BC₃²²⁺ as an irregular cluster: a lower bound from the local energy of a combination of Slater functions

An electron moves around these fixed nuclei, with positions (x, y, z) in bohr:
  1: charge 5 at (−0.08, 0.08, 0.11)
  2: charge 6 at (−0.26, −0.05, −0.04)
  3: charge 6 at (0.11, 0.11, −0.06)
  4: charge 6 at (0.2, −0.1, 0.03)
E is the ground-state energy. In atomic units, without the constant repulsion between the nuclei, H = −∇²/2 + V, where V is the sum over the nuclei of −(charge)/(distance from the nucleus). Write Δ for ∇².
A variational calculation with many Gaussians gives E ≈ −81.93 (computed). The task is to prove a lower bound without a basis set.

Terms that are alike share a coefficient, and are written as sums:
  Σ is over all the nuclei
  Σ_A is over nucleus 1
  Σ_B is over nucleus 2
  Σ_C is over nucleus 3
  Σ_D is over nucleus 4
  Σ_K is over the pair (1, 2), 0.27 apart
  Σ_L is over the pair (1, 3), 0.26 apart
  Σ_M is over the pair (3, 4), 0.25 apart
  Σ_N is over the pair (1, 4), 0.34 apart
  Σ_T is over the triple (1, 3, 4)
Inside a sum, a, b and d are the electron's distances from the first, second and third nucleus. So |∇a| = 1 and Δa = 2/a, and c = ∇a·∇b is the cosine of the angle between the directions to the two nuclei. Also r² = x² + y² + z².

For a positive function P, which may have cusps but no kink across a surface, the local energy of φ = P is
  W = Hφ/φ = V − ΔP/(2P).
For any state ψ, integration by parts gives ⟨ψ|H − W|ψ⟩ = ∫|∇ψ − ψ∇φ/φ|²/2 ≥ 0, so E ≥ inf W (Barta's inequality). If P is a linear combination of fixed functions, W ≥ a given bound is one linear constraint on the coefficients for each point, so the best bound comes from linear programs, and needs no integrals. Only a few constraints are active. Adding a multiple of f to P changes W at the rate ((V − W)f − Δf/2)/P. The sum of these rates, weighted by the active constraints' Lagrange multipliers, is the rate at which the best bound starts to change, so it gives the coefficient's sign. The exception is an f that outgrows P far away, as a negative coefficient would then make P negative. Limits are for ε → 0⁺. Where W diverges, the constraint is that its leading coefficient is not negative, and the rates are those of that coefficient. The rates use the printed coefficients. Multipliers and optimized values are only computed. The multipliers add up to 1, apart from those where W diverges, and negligible ones are left out. “Proved” means that P > 0 and W ≥ the bound were verified for all configurations by interval arithmetic on boxes, with 1/r as a coordinate far away, and with each pole bounded through its coefficient. Proved bounds are rounded down, and the gaps and their percentages come from the bounds and E as printed.

Far away, W tends to −k²/2 if P falls off as exp(−kr), so the bound can only approach E if k ≤ √(−2E) ≈ 12.8. Start with equal orbitals on all the nuclei, P = Σ(exp(−11a)). At a nucleus, W has a pole with coefficient 11/P minus the charge. For one nucleus of each kind:
  nucleus 1: P ≈ 1.135, coefficient 4.692
  nucleus 2: P ≈ 1.070, coefficient 4.280
  nucleus 3: P ≈ 1.138, coefficient 3.666
  nucleus 4: P ≈ 1.096, coefficient 4.036
No pole is negative, and E ≥ −117 is proved, which leaves a gap of 35 to the computed E. W is lowest at (0.04, −0.01, 0.01), 0.16 from nucleus 3, which is constraint (1).

Each new term comes from a scan of simple ones, with exponents and constants sized from the variational calculation. Every candidate in turn is added, with all the coefficients roughly optimized, and is set aside if that fails or makes them very large. One of the rest is picked by how close its bound comes to the computed E, with a penalty for a long formula. The other candidates shown are sampled afterwards, favouring those that gain, but leaving out any that beat it or nearly tie. Pairs of the candidates shown are tried too, though some may be skipped. A pair is kept only if it looks clearly better than those tried that include the term picked and have no tiny coefficient. The search also tries dropping a term that it added earlier. These tries are reported only when they are adopted.

Round 1. About 160 candidates are tried for a term βf, including these:
  f = exp(−20√(0.1 + r²)), Δf = (400r²/(0.1 + r²) + 20r²/((0.1 + r²)√(0.1 + r²)) − 60/√(0.1 + r²)) exp(−20√(0.1 + r²)).
  f = Σ_L(exp(−11b)/(0.5 + a)), Δf = Σ_L((−22/(b(0.5 + a)) + 121/(0.5 + a) − 2/(a(0.5 + a)²) + 22c/(0.5 + a)² + 2/(0.5 + a)³) exp(−11b)).
  f = Σ_L(exp(−11b)/(0.2 + a)), Δf = Σ_L((−22/(b(0.2 + a)) + 121/(0.2 + a) − 2/(a(0.2 + a)²) + 22c/(0.2 + a)² + 2/(0.2 + a)³) exp(−11b)).
  f = Σ_N(exp(−5.5a − 5.5b)), Δf = Σ_N((−11/a − 11/b + 60.5(1 + c)) exp(−5.5a − 5.5b)).
With all the coefficients optimized again:
  f | rate at (1) | best β | bound
  exp(−20√(0.1 + r²)) | 0.31 | 350 | −102
  Σ_L(exp(−11b)/(0.5 + a)) | 9.3 | 1.2 | −114
  Σ_L(exp(−11b)/(0.2 + a)) | 20 | 0.44 | −114
  Σ_N(exp(−5.5a − 5.5b)) | 14 | 4.4 | −105
Keep exp(−20√(0.1 + r²)), so that P = Σ(exp(−11a)) + β exp(−20√(0.1 + r²)).
With β = 400, E ≥ −103 is proved, which leaves a gap of 21.
At the optimum, the active constraint is:
  (1) (0.19, 0.02, −0.01), 0.13 from nuclei 3 and 4: multiplier 1

Round 2. About 160 candidates are tried for a term γf, including these:
  f = Σ_N(ab exp(−10a − 10b)), Δf = Σ_N((2a/b + 2b/a − 20a(2 + c) − 20b(2 + c) + 2c + 200ab(1 + c)) exp(−10a − 10b)).
  f = Σ_D(exp(−11a)), Δf = Σ_D((121 − 22/a) exp(−11a)).
  f = Σ_M((a − b) exp(−11a)), Δf = Σ_M((2/a − 2/b − 44 + 22b/a + 121a − 121b + 22c) exp(−11a)).
  f = Σ_M(exp(−2.2a − 8.8b)), Δf = Σ_M((−4.4/a − 17.6/b + 4.84(17 + 8c)) exp(−2.2a − 8.8b)).
  f = Σ_N(exp(−11a)/(0.5 + b)), Δf = Σ_N((−22/(a(0.5 + b)) + 121/(0.5 + b) − 2/(b(0.5 + b)²) + 22c/(0.5 + b)² + 2/(0.5 + b)³) exp(−11a)).
  f = Σ_N(exp(−11b)/(0.2 + a)), Δf = Σ_N((−22/(b(0.2 + a)) + 121/(0.2 + a) − 2/(a(0.2 + a)²) + 22c/(0.2 + a)² + 2/(0.2 + a)³) exp(−11b)).
  f = Σ_L(exp(−11a − 5.5b)), Δf = Σ_L((−22/a − 11/b + 151.25 + 121c) exp(−11a − 5.5b)).
With all the coefficients optimized again:
  f | rate at (1) | best γ | bound
  Σ_N(ab exp(−10a − 10b)) | 0.022 | 260 | −97.5
  Σ_D(exp(−11a)) | 1.7 | no gain (meaning under about 1% of what is left to gain)
  Σ_M((a − b) exp(−11a)) | 6.2 | 1.1 | −97.1
  Σ_M(exp(−2.2a − 8.8b)) | 13 | 0.52 | −97.8
  Σ_N(exp(−11a)/(0.5 + b)) | −2.4 | −0.44 | −101.1
  Σ_N(exp(−11b)/(0.2 + a)) | 7.0 | 0.15 | −101.8
  Σ_L(exp(−11a − 5.5b)) | −1.1 | −1.0 | −101.1
Keep Σ_M((a − b) exp(−11a)), so that P = Σ(exp(−11a)) + β exp(−20√(0.1 + r²)) + γ Σ_M((a − b) exp(−11a)).
With γ = 1 and β = 200, E ≥ −97.2 is proved, which leaves a gap of 15.

Round 3. So far k = 11. Try other values in P = Σ(exp(−ka)) + β exp(−20√(0.1 + r²)) + γ Σ_M((a − b) exp(−ka)), optimizing the coefficients for each:
  k = 9.2: −99.5
  k = 10: −97.0
  k = 11: −97.1
  k = 12: −102.2
Keep k = 10, so that P = Σ(exp(−10a)) + β exp(−20√(0.1 + r²)) + γ Σ_M((a − b) exp(−10a)).
With γ = 0.7 and β = 200, E ≥ −97.3 is proved, which leaves a gap of 15.
At the optimum, the active constraints are:
  (1) (0.067, 0.103, −0.014), 0.063 from nucleus 3: multiplier 0.51
  (2) (0.16, 0.02, 0.01), 0.12 from nucleus 3: multiplier 0.49

Round 4. About 160 candidates are tried for a term δf, including these:
  f = x exp(−20√(0.03 + r²)), Δf = (400r²x/(0.03 + r²) + 20r²x/((0.03 + r²)√(0.03 + r²)) − 100x/√(0.03 + r²)) exp(−20√(0.03 + r²)).
  f = Σ_K((a + b)² exp(−5a − 5b)), Δf = Σ_K((4(a + b)/a − 10(a + b)²/a + 4(a + b)/b − 10(a + b)²/b + 4(1 + c) − 40(1 + c)(a + b) + 50(1 + c)(a + b)²) exp(−5a − 5b)). It outgrows P far away, so δ ≥ 0.
  f = Σ_A(exp(−10a)/(0.5 + a)), Δf = Σ_A((−20/(a(0.5 + a)) + 100/(0.5 + a) − 2/(a(0.5 + a)²) + 20/(0.5 + a)² + 2/(0.5 + a)³) exp(−10a)).
  f = Σ_B(exp(−10a)/(0.5 + a)), Δf = Σ_B((−20/(a(0.5 + a)) + 100/(0.5 + a) − 2/(a(0.5 + a)²) + 20/(0.5 + a)² + 2/(0.5 + a)³) exp(−10a)).
  f = Σ_M((b − a) exp(−10b)), Δf = Σ_M((−2/a + 2/b − 40 + 20a/b − 100a + 100b + 20c) exp(−10b)).
  f = Σ_M(exp(−2a − 8b)), Δf = Σ_M((−4/a − 16/b + 68 + 32c) exp(−2a − 8b)).
With all the coefficients optimized again:
  f | rates at (1), (2) | weighted sum | best δ | bound
  x exp(−20√(0.03 + r²)) | 0.088, 0.12 | 0.10 | 9.3 | −96.2
  Σ_K((a + b)² exp(−5a − 5b)) | −0.92, −0.34 | −0.64 | no gain
  Σ_A(exp(−10a)/(0.5 + a)) | −16, −5.9 | −11 | −0.22 | −94.7
  Σ_B(exp(−10a)/(0.5 + a)) | −3.2, −1.2 | −2.2 | −0.19 | −96.6
  Σ_M((b − a) exp(−10b)) | 0.61, 6.5 | 3.5 | 0.88 | −95.3
  Σ_M(exp(−2a − 8b)) | −4.7, 9.6 | 2.3 | 0.18 | −96.8
Keep Σ_A(exp(−10a)/(0.5 + a)), so that P = Σ(exp(−10a)) + β exp(−20√(0.1 + r²)) + γ Σ_M((a − b) exp(−10a)) + δ Σ_A(exp(−10a)/(0.5 + a)).
With δ = −0.2, γ = 0.8 and β = 200, E ≥ −95 is proved, which leaves a gap of 13.

Round 5. About 160 candidates are tried for a term ηf, including these:
  f = y exp(−10√(0.03 + r²))/(0.03 + r²), Δf = (−50y/((0.03 + r²)√(0.03 + r²)) − 10y/(0.03 + r²)² + 100r²y/(0.03 + r²)² + 50r²y/((0.03 + r²)²√(0.03 + r²)) + 8r²y/(0.03 + r²)³) exp(−10√(0.03 + r²)).
  f = Σ_N(b exp(−10a)), Δf = Σ_N((2/b − 20b/a + 100b − 20c) exp(−10a)). It outgrows P far away, so η ≥ 0.
  f = Σ_C(exp(−20a)), Δf = Σ_C((400 − 40/a) exp(−20a)).
  f = Σ_K(a² exp(−10b)), Δf = Σ_K((6 − 20a²/b + 100a² − 40ac) exp(−10b)). It outgrows P far away, so η ≥ 0.
  f = x² exp(−10√(0.03 + r²))/(0.03 + r²), Δf = (2/(0.03 + r²) − 70x²/((0.03 + r²)√(0.03 + r²)) − 14x²/(0.03 + r²)² + 100r²x²/(0.03 + r²)² + 50r²x²/((0.03 + r²)²√(0.03 + r²)) + 8r²x²/(0.03 + r²)³) exp(−10√(0.03 + r²)).
  f = Σ_K(exp(−2a − 8b)), Δf = Σ_K((−4/a − 16/b + 68 + 32c) exp(−2a − 8b)).
  f = Σ_K((a + b) exp(−5a − 5b)), Δf = Σ_K((2/a + 2/b − 40 − 10a/b − 10b/a + 50a + 50b − 20c + 50ac + 50bc) exp(−5a − 5b)). It outgrows P far away, so η ≥ 0.
With all the coefficients optimized again:
  f | best η | bound
  y exp(−10√(0.03 + r²))/(0.03 + r²) | 0.22 | −94.2
  Σ_N(b exp(−10a)) | 0.13 | −94.6
  Σ_C(exp(−20a)) | no gain
  Σ_K(a² exp(−10b)) | no gain
  x² exp(−10√(0.03 + r²))/(0.03 + r²) | 1.2 | −93.6
  Σ_K(exp(−2a − 8b)) | 0.045 | −94.5
  Σ_K((a + b) exp(−5a − 5b)) | no gain
Keep x² exp(−10√(0.03 + r²))/(0.03 + r²), so that P = Σ(exp(−10a)) + β exp(−20√(0.1 + r²)) + γ Σ_M((a − b) exp(−10a)) + δ Σ_A(exp(−10a)/(0.5 + a)) + ηx² exp(−10√(0.03 + r²))/(0.03 + r²).
With η = 1, δ = −0.18, γ = 0.4 and β = 250, E ≥ −94 is proved, which leaves a gap of 12.

Round 6. The term Σ_M((a − b) exp(−10a)) now adds little, as the others alone can reach −93.7.
Drop it, so that P = Σ(exp(−10a)) + β exp(−20√(0.1 + r²)) + δ Σ_A(exp(−10a)/(0.5 + a)) + ηx² exp(−10√(0.03 + r²))/(0.03 + r²).
With η = 1.8, δ = −0.15 and β = 340, E ≥ −94 is proved, which leaves a gap of 12.
At the optimum, the active constraints are:
  (1) (0.02, 0.16, 0.04), 0.14 from nucleus 3: multiplier 0.48
  (2) (0.19, 0.02, −0.01), 0.13 from nuclei 3 and 4: multiplier 0.32
  (3) (0.085, 0.085, −0.026), 0.049 from nucleus 3: multiplier 0.16
  (4) (−0.054, 0.072, 0.082), 0.039 from nucleus 1: multiplier 0.04

Round 7. About 160 candidates are tried for a term γf, including these:
  f = Σ_N(ab exp(−10a − 10b)).
  f = Σ_N(b exp(−10a)). It outgrows P far away, so γ ≥ 0.
  f = Σ_T(exp(−3.4a − 3.4b − 3.4d)).
  f = Σ_M(exp(−5a − 5b)), Δf = Σ_M((−10/a − 10/b + 50 + 50c) exp(−5a − 5b)).
With all the coefficients optimized again:
  f | rates at (1), (2), (3), (4) | weighted sum | best γ | bound
  Σ_N(ab exp(−10a − 10b)) | 0.0146, 0.0139, −0.0226, −0.124 | 0.0029 | no gain
  Σ_N(b exp(−10a)) | −0.79, −0.83, −2.7, 13 | −0.56 | no gain
  Σ_T(exp(−3.4a − 3.4b − 3.4d)) | 3.5, 3.8, 0.68, 0.68 | 3.0 | 2.4 | −90.5
  Σ_M(exp(−5a − 5b)) | −1.2, 14, 2.6, −6.6 | 4.1 | 0.34 | −92.6
Keep Σ_T(exp(−3.4a − 3.4b − 3.4d)), so that P = Σ(exp(−10a)) + β exp(−20√(0.1 + r²)) + δ Σ_A(exp(−10a)/(0.5 + a)) + ηx² exp(−10√(0.03 + r²))/(0.03 + r²) + γ Σ_T(exp(−3.4a − 3.4b − 3.4d)).
With γ = 2, η = 1.9, δ = −0.16 and β = 240, E ≥ −90.7 is proved, which leaves a gap of 8.8.
At the optimum, the active constraints are:
  (1) (0.02, 0.13, −0.04), 0.094 from nucleus 3: multiplier 0.54
  (2) (−0.2, 0.03, 0.05), 0.13 from nucleus 2: multiplier 0.38
  (3) (−0.08, 0.07, 0.08), 0.032 from nucleus 1: multiplier 0.04
  (4) (0.08, 0.09, −0.04), 0.041 from nucleus 3: multiplier 0.04

Round 8. About 150 candidates are tried for a term ζf, including these:
  f = Σ_A(a exp(−10a)), Δf = Σ_A((2/a − 40 + 100a) exp(−10a)). It outgrows P far away, so ζ ≥ 0.
  f = Σ_D(a² exp(−10a)), Δf = Σ_D((6 − 60a + 100a²) exp(−10a)). It outgrows P far away, so ζ ≥ 0.
  f = Σ_D(a exp(−20a)), Δf = Σ_D((2/a − 80 + 400a) exp(−20a)).
  f = Σ_K((b − a) exp(−10b)), Δf = Σ_K((−2/a + 2/b − 40 + 20a/b − 100a + 100b + 20c) exp(−10b)).
  f = Σ_D(a³ exp(−10a)), Δf = Σ_D((12a − 80a² + 100a³) exp(−10a)). It outgrows P far away, so ζ ≥ 0.
  f = Σ_C(exp(−10a)/(0.5 + a)), Δf = Σ_C((−20/(a(0.5 + a)) + 100/(0.5 + a) − 2/(a(0.5 + a)²) + 20/(0.5 + a)² + 2/(0.5 + a)³) exp(−10a)).
With all the coefficients optimized again:
  f | rates at (1), (2), (3), (4) | weighted sum | best ζ | bound
  Σ_A(a exp(−10a)) | −0.25, 0.88, −10, −1.6 | −0.26 | no gain
  Σ_D(a² exp(−10a)) | −0.086, −0.057, −0.39, −0.33 | −0.097 | no gain
  Σ_D(a exp(−20a)) | −0.077, −0.016, −0.078, −0.23 | −0.060 | −3.4 | −90.3
  Σ_K((b − a) exp(−10b)) | −0.066, 6.1, 0.84, −0.27 | 2.3 | 1.4 | −88.1
  Σ_D(a³ exp(−10a)) | −0.026, −0.014, −0.13, −0.087 | −0.028 | no gain
  Σ_C(exp(−10a)/(0.5 + a)) | 9.5, −2.7, −15, 77 | 6.6 | 0.064 | −90.3
Keep Σ_K((b − a) exp(−10b)), so that P = Σ(exp(−10a)) + β exp(−20√(0.1 + r²)) + δ Σ_A(exp(−10a)/(0.5 + a)) + ηx² exp(−10√(0.03 + r²))/(0.03 + r²) + γ Σ_T(exp(−3.4a − 3.4b − 3.4d)) + ζ Σ_K((b − a) exp(−10b)).
With ζ = 1.37, γ = 2.8, η = 0.6, δ = −0.17 and β = 150, E ≥ −88.3 is proved, which leaves a gap of 6.4.
At the optimum, the active constraints are:
  (1) (0.038, 0.109, −0.045), 0.074 from nucleus 3: multiplier 0.51
  (2) (−0.134, 0.08, 0.04), 0.088 from nucleus 1: multiplier 0.33
  (3) (0.18, 0.02, −0.05), 0.11 from nucleus 3: multiplier 0.08
  (4) (−0.02, 0.16, −0.03), 0.14 from nucleus 3: multiplier 0.08
  (5) (ε − 0.26, −0.05, −0.04), on nucleus 2: the coefficient of 1/ε in W, multiplier 0.36

Round 9. About 150 candidates are tried for a term κf, including these:
  f = y exp(−20√(0.03 + r²)), Δf = (400r²y/(0.03 + r²) + 20r²y/((0.03 + r²)√(0.03 + r²)) − 100y/√(0.03 + r²)) exp(−20√(0.03 + r²)).
  f = Σ_K(a exp(−10b)), Δf = Σ_K((2/a − 20a/b + 100a − 20c) exp(−10b)). It outgrows P far away, so κ ≥ 0.
  f = Σ_B(exp(−10a)), Δf = Σ_B((100 − 20/a) exp(−10a)).
  f = Σ_M((a² − b²) exp(−30a)), Δf = Σ_M((−180a + 60b²/a + 900a² − 900b² + 120bc) exp(−30a)).
  f = Σ_M(exp(−5a − 5b)).
  f = Σ_M((a² − b²) exp(−20a)), Δf = Σ_M((−120a + 40b²/a + 400a² − 400b² + 80bc) exp(−20a)).
  f = Σ_N(exp(−5a − 5b)/(a + b)), Δf = Σ_N((−10/(a(a + b)) − 10/(b(a + b)) + 50(1 + c)/(a + b) − 2/(a(a + b)²) − 2/(b(a + b)²) + 20(1 + c)/(a + b)² + 4(1 + c)/(a + b)³) exp(−5a − 5b)).
With all the coefficients optimized again:
  f | rates at (1), (2), (3), (4), (5) | weighted sum | best κ | bound
  y exp(−20√(0.03 + r²)) | 0.11, 0.047, 0.0034, 0.12, 0.00062 | 0.082 | 14 | −87.2
  Σ_K(a exp(−10b)) | −0.38, −3.3, −0.15, −0.32, 1.3 | −0.85 | no gain
  Σ_B(exp(−10a)) | −2.1, −5.5, −0.65, −1.8, 4.8 | −1.4 | −0.12 | −88.0
  Σ_M((a² − b²) exp(−30a)) | 0.26, 0.0099, 0.45, 0.28, 0.0000023 | 0.19 | 0.64 | −88.1
  Σ_M(exp(−5a − 5b)) | −1.4, −2.1, 9.1, −1.5, −0.093 | −0.83 | −0.13 | −88.1
  Σ_M((a² − b²) exp(−20a)) | −0.64, 0.059, 0.87, 0.16, 0.00013 | −0.22 | no gain
  Σ_N(exp(−5a − 5b)/(a + b)) | −7.7, −4.9, −3.9, −4.1, −0.25 | −6.3 | −0.14 | −87.5
Keep y exp(−20√(0.03 + r²)), so that P = Σ(exp(−10a)) + β exp(−20√(0.1 + r²)) + δ Σ_A(exp(−10a)/(0.5 + a)) + ηx² exp(−10√(0.03 + r²))/(0.03 + r²) + γ Σ_T(exp(−3.4a − 3.4b − 3.4d)) + ζ Σ_K((b − a) exp(−10b)) + κy exp(−20√(0.03 + r²)).
With κ = 14, ζ = 1.35, γ = 3, η = 0.8, δ = −0.16 and β = 140, E ≥ −87.3 is proved, which leaves a gap of 5.4.

In all, P = Σ(exp(−10a)) + 140 exp(−20√(0.1 + r²)) − 0.16 Σ_A(exp(−10a)/(0.5 + a)) + 0.8x² exp(−10√(0.03 + r²))/(0.03 + r²) + 3 Σ_T(exp(−3.4a − 3.4b − 3.4d)) + 1.35 Σ_K((b − a) exp(−10b)) + 14y exp(−20√(0.03 + r²))
gives E ≥ −87.3. The gap is 6.6% of the binding energy, −E.